TM gap above band 4 of a rectangular photonic crystal of square rods, with plane group p2gg

Light in the plane of an infinite crystal obeys −∇²E = (2πν)² εE, for the field perpendicular to the plane, where ν is 1 over the vacuum wavelength. The cell is spanned by perpendicular vectors of lengths 1 and 0.8. With centres in fractional coordinates, ε = 9 in squares of side 0.16 (parallel to the axes) centred at (0.15, 0.65), (0.35, 0.15), (0.65, 0.85) and (0.85, 0.35); and ε = 1 elsewhere. Bound max ν₄(k) and min ν₅(k) over the Brillouin zone.

Bounds, including that on |k|, are rounded outwards (lower ones down, upper ones up). So are the percentages that bound gap/midgap, which come from the printed bounds on ν.

Wave vectors are listed in the reciprocal basis, so exp(2πi G·r) is periodic for integers G = (h, j), and |G|² = h² + 1.5625j². The squares fill f = 4×0.16²/0.8 ≈ 0.1280 of the cell. So ε has mean 2.024 and Fourier coefficients 8 × f F S, where F is the product of sin x/x at x = π × side × each Cartesian component of G, and S is the mean of exp(−2πi G·r) over the centres. These are the first few, with each entry calculated from unrounded values:

G | G² | F | S | coefficient
(1, 0) | 1 | 0.958 | 0 | 0
(0, 1) | 1.5625 | 0.935 | 0 | 0
(1, 1) | 2.5625 | 0.897 | −0.345 | −0.317
(2, 0) | 4 | 0.840 | −0.309 | −0.266
(2, 1) | 5.5625 | 0.786 | 0.769 | 0.619
(0, 2) | 6.25 | 0.757 | −0.309 | −0.239
(1, 2) | 7.25 | 0.725 | −0.769 | −0.571

Write [g] for a function's matrix in the kept plane waves. Ritz's method, with [ε], gives upper bounds. By Cauchy–Schwarz, multiplication by a positive g is at least the operator that is [1/g]⁻¹ on those waves and 0 on the rest. Apply that to g = c − ε, with a constant c > 9. The omitted waves then decouple and see ε = c. So replacing [ε] by c − [1/g]⁻¹ gives lower bounds, so long as each omitted wave has |k + G|² ≥ cν².

Symmetry and time reversal leave 1/4 of the zone, a quadrilateral with corners Γ = (0, 0), X = (1/2, 0), Y = (0, 1/2) and S = (1/2, 1/2). There |k| ≤ 0.801, so c = (least omitted |G| − 0.801)²/1.15², rounded down, serves up to ν = 1.15. Where a coarse search puts the edges:

waves | next G² | c | ν₄ at (3/8, 0) | ν₅ at (0, 3/8) | time
15 | 6.25 | 2.18 | ≤ 0.732, no lower bound | ≤ 1.020, no lower bound | 3 ms
47 | 18.0625 | 8.99 | ≤ 0.692, no lower bound | ≤ 0.999, no lower bound | 6 ms
133 | 55.0625 | 33.1 | [0.6791, 0.6886] | [0.9738, 0.9838] | 39 ms
353 | 140.5625 | 92.4 | [0.6862, 0.6880] | [0.9805, 0.9827] | 0.3 s

With 353 waves, the symmetry points and corners have:

k | vacuum ν² | ν₄ | ν₅
Γ | 0, 1 (×2), 25/16 (×2) | [0.683, 0.685] | [1.016, 1.019]
X | 1/4 (×2), 29/16 (×4) | [0.684, 0.687] | [1.078, 1.082]
Y | 0.39 (×2), 1.39 (×4) | [0.643, 0.645] | [0.993, 0.996]
S | 0.64 (×4), 2.64 (×4) | [0.554, 0.557] | [1.039, 1.042]

The quadratic form is convex in k. So on a triangle, the top Ritz value in the centre's four lowest states is greatest at a corner, and bounds ν₄ from above. Five triangles give ν₄ ≤ 0.7383, as the worst cell keeps the better bound that the same test gave on a larger cell, from which it was cut:

corners | its ν there | bound kept from a larger cell
Γ, (0, 1/4), (1/4, 1/4) | 0.7161, 0.6690, 0.6938 | –
Γ, X, (1/4, 1/4) | 0.7022, 0.7172, 0.6884 | –
(0, 1/4), Y, (1/4, 1/4) | 0.6714, 0.6728, 0.6777 | –
(1/4, 1/4), Y, S | 0.6833, 0.6993, 0.5876 | –
(1/4, 1/4), X, S | 0.6779, 0.7524, 0.5975 | 0.7383 on Γ, X, S

For ν₅, take the lower-bound form, replace it by its tangent in k at the centre, and add a large penalty, of rank four, on its own four lowest states there. The least eigenvalue is then at most ν₅², and concave in k, so it's least at a corner. Five triangles give ν₅ ≥ 0.9373:

corners | its ν there
Γ, (0, 1/4), (1/4, 1/4) | 0.9883, 0.9769, 0.9878
Γ, X, (1/4, 1/4) | 0.9691, 1.0468, 0.9910
(0, 1/4), Y, (1/4, 1/4) | 0.9757, 0.9591, 0.9896
(1/4, 1/4), Y, S | 0.9926, 0.9373, 1.0016
(1/4, 1/4), X, S | 1.0006, 1.0186, 0.9852

Now bisect the worst cell repeatedly, each half keeping its parent's bound if that is better.

triangles | max ν₄ ≤ | min ν₅ ≥ | gap/midgap ≥ | time
2 + 2 | 0.7759 | 0.9070 | 15.5% | 0.1 s
5 + 5 | 0.7383 | 0.9373 | 23.7% | 0.4 s
20 + 20 | 0.6951 | 0.9775 | 33.7% | 2.1 s
80 + 80 | 0.6881 | 0.9803 | 35.0% | 8.8 s

So 0.6881 < ν < 0.9803 has no TM mode. Conversely ν₄ ≥ 0.6862 at (3/8, 0) and ν₅ ≤ 0.9827 at (0, 3/8), which encloses both edges and limits the ratio to 35.6%. Before rounding, the cutoff's uncertainty in those two levels makes up 96% of the enclosures' combined width. Those two Ritz states hold 89% and 35% of their electric energy where ε = 9.

TE modes fill this gap: band 2 runs from below 0.451 at X to above 0.838 at Γ and band 3 runs from below 0.739 at S to above 1.094 at X.

With 147 waves and other sizes:

side | max ν₄ | min ν₅
0.13 | [0.750, 0.770] | [1.036, 1.050]
0.15 | [0.693, 0.713] | [0.993, 1.009]
0.17 | [0.651, 0.668] | [0.940, 0.957]
0.19 | [0.619, 0.631] | [0.880, 0.899]

Raising ε anywhere lowers every frequency, so 0.77 < ν < 0.88 stays free of TM modes even if each side errs independently by up to 0.03.